The one-dimensional soft-Coulomb model of H–He–H

Four electrons on a continuous line repel by w(r) = 1/√(r² + 1), in atomic units. Fixed nuclei of charges 1, 2 and 1 at x = −2.75, 1.25 and 2.75 attract each with v(x) = −1/√((x + 2.75)² + 1) − 2/√((x − 1.25)² + 1) − 1/√((x − 2.75)² + 1). E is the lowest triplet. Nuclear repulsion is not included.

Bounds, including those on v and orbital energies, are rounded outwards (lower ones down, upper ones up). Gaps come from the printed numbers.

Cutting the line at ±16 with Neumann conditions can only lower E, and v ≥ −0.264 outside. With one, two, three or four electrons out there, their repulsion dropped and the rest bounded as below, the energy is at least −4.858 − 0.264 = −5.122, −3.975 − 2 × 0.264 = −4.503, −2.349 − 3 × 0.264 = −3.141 or −4 × 0.264 = −1.056. So a lower bound for |x| < 16 holds on the whole line, up to −5.122.

At the nuclei, v(−2.75) = −1 − 2/√17 − 1/√31.25 = −1.664, v(1.25) = −1/√17 − 2 − 1/√3.25 = −2.797 and v(2.75) = −1/√31.25 − 2/√3.25 − 1 = −2.288. Inside the cuts, orbitals 1 to 5 have energies of at least −2.349, −1.655, −1.372, −1.057, −0.777. Dropping w gives E ≥ −2 × 2.349 − 1.655 − 1.372 = −7.725.

A preliminary trial state gives E ≤ −5.2. Bazley's inequality w ≥ P[P(w + c)⁻¹P]⁻¹P − c holds for any projection P and shift c > 0. If P keeps the orbital products with energy under the cutoff −5.2 + 6c, all others stay at or above −5.2, and a finite matrix gives the bound. Projected singly, the pairs in the orbitals (1,1,2,3), even or odd under exchange, would trade means for harmonic means:
pair | number | ⟨w⟩ | 1/⟨1/(w + 0.05)⟩ − 0.05
(1,1) even | 1 | 0.753 | 0.691
(1,2) odd | 1.5 | 0.570 − 0.098 ≈ 0.472 | 0.420
(1,2) even | 0.5 | 0.570 + 0.098 ≈ 0.668 | 0.572
(1,3) odd | 1.5 | 0.350 − 0.022 ≈ 0.328 | 0.284
(1,3) even | 0.5 | 0.350 + 0.022 ≈ 0.372 | 0.292
(2,3) odd | 1 | 0.395 − 0.101 ≈ 0.294 | 0.245
First order is about −7.725 + 0.753 + 1.5 × 0.472 + 0.5 × 0.668 + 1.5 × 0.328 + 0.5 × 0.372 + 0.294 ≈ −4.958. The cutoff −4.9 keeps 284 triplets and gives −5.222. The best trial state's main configurations in the first eight orbitals have these uncertified weights.
orbitals | energy | in that matrix's lowest state | in the best trial state
(1,1,2,3) | −2 × 2.349 − 1.655 − 1.372 = −7.725 | 0.6636 | 0.6576
(1,1,2,5) | −2 × 2.349 − 1.655 − 0.777 = −7.130 | 0.0899 | 0.0899
(1,1,3,4) | −2 × 2.349 − 1.372 − 1.057 = −7.127 | 0.0813 | 0.0811
(1,1,2,4) | −2 × 2.349 − 1.655 − 1.057 = −7.410 | 0.0645 | 0.0634
(1,1,3,5) | −2 × 2.349 − 1.372 − 0.777 = −6.847 | 0.0455 | 0.0476
(1,2,3,4) | −2.349 − 1.655 − 1.372 − 1.057 = −6.433 | 0.0204 | 0.0225
(1,1,4,5) | −2 × 2.349 − 1.057 − 0.777 = −6.532 | 0.0168 | 0.0173
all others | – | 0.0180 | 0.0206

Rayleigh–Ritz with walls at ±16 gives upper bounds, and gaps are relative to w's effect, 2.52.
c | cutoff | Neumann states | lower | upper | gap | time
0.05 | −4.9 | 284 | −5.222 | −5.205 | 0.67% | 0.14 s
0.2 | −4 | 933 | −5.2130 | −5.2066 | 0.25% | 0.62 s
So −5.2130 ≤ E ≤ −5.2066. The trial state has ⟨Σw⟩ ≈ 2.27 and largest natural occupations 1.984, 0.998, 0.997, 0.014, with 1.06, 1.63 and 1.31 electrons nearest to x = −2.75, 1.25 and 2.75.

Moving the three nuclei gives:
spacings | nuclear repulsion | that plus E
3, 0.5 | 2w(0.5) + 2w(3) + w(3.5) = 2.6960 | [−2.995, −2.980]
3.5, 1 | 2w(1) + 2w(3.5) + w(4.5) = 2.1806 | [−3.2721, −3.2625]
4, 1.5 | 2w(1.5) + 2w(4) + w(5.5) = 1.77336 | [−3.4397, −3.4332]
4.5, 2 | 2w(2) + 2w(4.5) + w(6.5) = 1.4803 | [−3.520, −3.508]
5.5, 3 | 2w(3) + 2w(5.5) + w(8.5) = 1.1071 | [−3.563, −3.552]
The total falls at each step outwards.